Temple's bound for BeLiHeH₃¹¹⁺ as a piece of the triangular lattice

Nuclei 1–6, of charges 4, 2, 3, 1, 1, 1, are fixed in the xy plane at (0,0), (2,0), (3,1), (5,1), (7,1) and (8,0), with x in units of 0.25 and y in units of 0.25√3. An electron in ℝ³, at distances r₁, …, r₆ from them, has H = −½Δ − 4/r₁ − 2/r₂ − 3/r₃ − 1/r₄ − 1/r₅ − 1/r₆ in atomic units. We enclose its ground energy E from a trial function's mean ⟨H⟩ and variance σ².

Bounds are rounded outwards (lower ones down, upper ones up), and gaps come from the printed numbers. Each basis's ⟨H⟩ and Eckart's numerator are rounded up, and ρ and Eckart's denominator down.

The point group is Cs, and no two sites are equivalent. The distances, which the sums use unrounded, are
site | to 1 | to 2 | to 3 | to 4 | to 5 | to 6 | others' charge/distance, summed | ⟨H⟩ in its 1s orbital
1 | 0 | 0.5 | 0.866 | 1.32 | 1.80 | 2 | 9.27 | −17.0
2 | 0.5 | 0 | 0.5 | 0.866 | 1.32 | 1.5 | 16.6 | −14.7
3 | 0.866 | 0.5 | 0 | 0.5 | 1 | 1.32 | 12.4 | −16.0
4 | 1.32 | 0.866 | 0.5 | 0 | 0.5 | 0.866 | 14.5 | −8.93
5 | 1.80 | 1.32 | 1 | 0.5 | 0 | 0.5 | 10.7 | −7.79
6 | 2 | 1.5 | 1.32 | 0.866 | 0.5 | 0 | 8.76 | −7.12

The ground state has no node, so the group leaves it unchanged, and all trial functions below are invariant too. If ρ is at most the next level of that symmetry, then ⟨(H−E)(H−ρ)⟩ ≥ 0, so E ≥ ⟨H⟩ − σ²/(ρ − ⟨H⟩) once ⟨H⟩ < ρ. Birman–Schwinger with N Sturmian shells on each of the 6 sites and a bounded tail certifies these floors under the first three such levels:
N | lowest | second | third | time
2 | −23.3 | −19.7 | −14.9 | 60 ms
4 | −19.6 | −16.1 | −11.1 | 80 ms
6 | −19.0 | −15.5 | −10.6 | 0.3 s
8 | −18.9 | −15.2 | −10.5 | 1.1 s
10 | −18.75 | −15.13 | −10.39 | 6.3 s
So take ρ = −15.2.

As a first trial function u, add up
e^(−1.5r₁²) + 10e^(−12r₁²);
2e^(−1.5r₂²) + 7e^(−12r₂²);
2e^(−1.5r₃²) + 6e^(−12r₃²);
−e^(−1.5r₄²) + e^(−12r₄²);
e^(−1.5r₅²).
With T = −½Δ and V = T − H, normalized u has ⟨T⟩ = 5.16, ⟨V⟩ = 22.92, ‖Tu‖² = 95.4, 2⟨Tu,Vu⟩ = 376.1 and ⟨V²⟩ = 651.7. So ⟨H⟩ is in [−17.76, −17.75] and σ² = ‖Hu‖² − ⟨H⟩² ≈ 95.4 − 376.1 + 651.7 − 315.4, from unrounded integrals, is at most 55.6, which gives E ≥ −17.76 − 55.6/2.55 ≥ −39.6.

Now give each site Gaussians with exponents 0.3×2.5ʲ, j = 0–31 for s, 1–10 for p, 1–6 for d and 2–4 for f, and keep their combinations of that symmetry; the interval integrals take 26 s. Temple uses the Ritz vector, and Lehmann's bound is Temple's maximized over the basis, which grows in j or in angular momentum, whichever gives the smaller σ². The split is the percentage of σ² within 0.03 of a site, from 0.03 to 0.3, and beyond 0.3 (uncertified).
basis | size | ⟨H⟩ | σ² ≤ | split | Temple | Lehmann | its gap/(−E)
s, j≤3 | 24 | −17.89 | 51.6 | 34/54/12 | −37.1 | −33.7 | 85%
s, j≤6 | 42 | −18.54 | 38.2 | 79/18/3 | −30.0 | −26.0 | 40%
s, j≤10 | 66 | −18.56 | 9.95 | 71/18/11 | −21.6 | −20.9 | 13%
s, j≤15 | 96 | −18.564 | 3.58 | 22/49/29 | −19.63 | −19.54 | 5.2%
sp, j≤15 | 216 | −18.682 | 0.879 | 86/8/6 | −18.94 | −18.90 | 1.2%
sp, j≤20 | 246 | −18.6823 | 0.204 | 39/36/25 | −18.741 | −18.737 | 0.29%
spd, j≤20 | 354 | −18.6842 | 0.0823 | 92/4/4 | −18.708 | −18.707 | 0.12%
spd, j≤25 | 384 | −18.68424 | 0.0144 | 56/25/19 | −18.6884 | −18.6881 | 0.021%
spd, j≤31 | 420 | −18.68424 | 0.00713 | 10/51/39 | −18.6863 | −18.6861 | 0.010%
spdf, j≤31 | 492 | −18.684277 | 0.00318 | 18/58/24 | −18.68519 | −18.68513 | 0.0046%
In the last row Temple's bound is 0.00318/3.48 ≈ 0.00091 under ⟨H⟩, and beats the Sturmian floor −18.75.

Raising the top exponent from 2.7×10⁷ to 2.7×10⁹ divides σ² by 5.7 and lifts Temple's bound by 0.020, while the unrounded ⟨H⟩ moves by less than 10⁻⁹. A missing cusp costs variance in proportion to (charge × ψ)² at the site. The best ψ has |ψ| = 3.3 at {1}, |ψ| = 2.0 at {2}, |ψ| = 1.8 at {3}, |ψ| = 0.31 at {4}, |ψ| = 0.040 at {5} and |ψ| = 0.010 at {6}, which, counting every site, predicts shares of 79%, 7%, 13%, <1%, <1% and <1%; within 0.03 of the sites, the row spd, j≤20 has 80%, 7%, 13%, <1%, <1% and <1%. In the row s, j≤6, Lehmann's vector cuts Temple's error, measured from −18.684277, 1.5-fold although only 85% of it is the wanted state; 13% is the last row's second Ritz state, at −15.0.

Leaving out some of the 492 functions moves the two unrounded bounds as follows:
left out | ⟨H⟩ rises by | Lehmann falls by
j>10 | 9.4×10⁻⁵ | 1.4
exponents up to 0.75 | 1.4×10⁻⁵ | 0.00010
p | 0.0036 | 0.095
d | 0.00082 | 0.020
f | 3.7×10⁻⁵ | 0.00093
those on {1} | 0.34 | 0.25
those on {2} | 0.053 | 1.4
those on {3} | 0.061 | 0.077
those on {4} | 0.00033 | 0.0089
those on {5} | 5.6×10⁻⁶ | 0.00026
those on {6} | 7.3×10⁻⁷ | 2.3×10⁻⁵

The second level's floor from N = 2, −19.7, is under E itself and can't serve as ρ. With ρ = −16.1 from N = 4, Temple's last gap would be 0.0012 in place of 0.00091. Lehmann's method with two levels under ρ = −10.4 gives E ≥ −18.68464. Its floor for the second level of this symmetry, with the second Ritz value, puts that level in [−15.03228, −15.03191], which is [3.65199, 3.65273] above E. By Eckart's inequality, at most (⟨H⟩ − E)/(ρ − E) ≤ 0.00037/3.48 ≤ 0.00011 of the last Ritz vector's squared norm lies outside the true state. Altogether −18.68464 ≤ E ≤ −18.684277.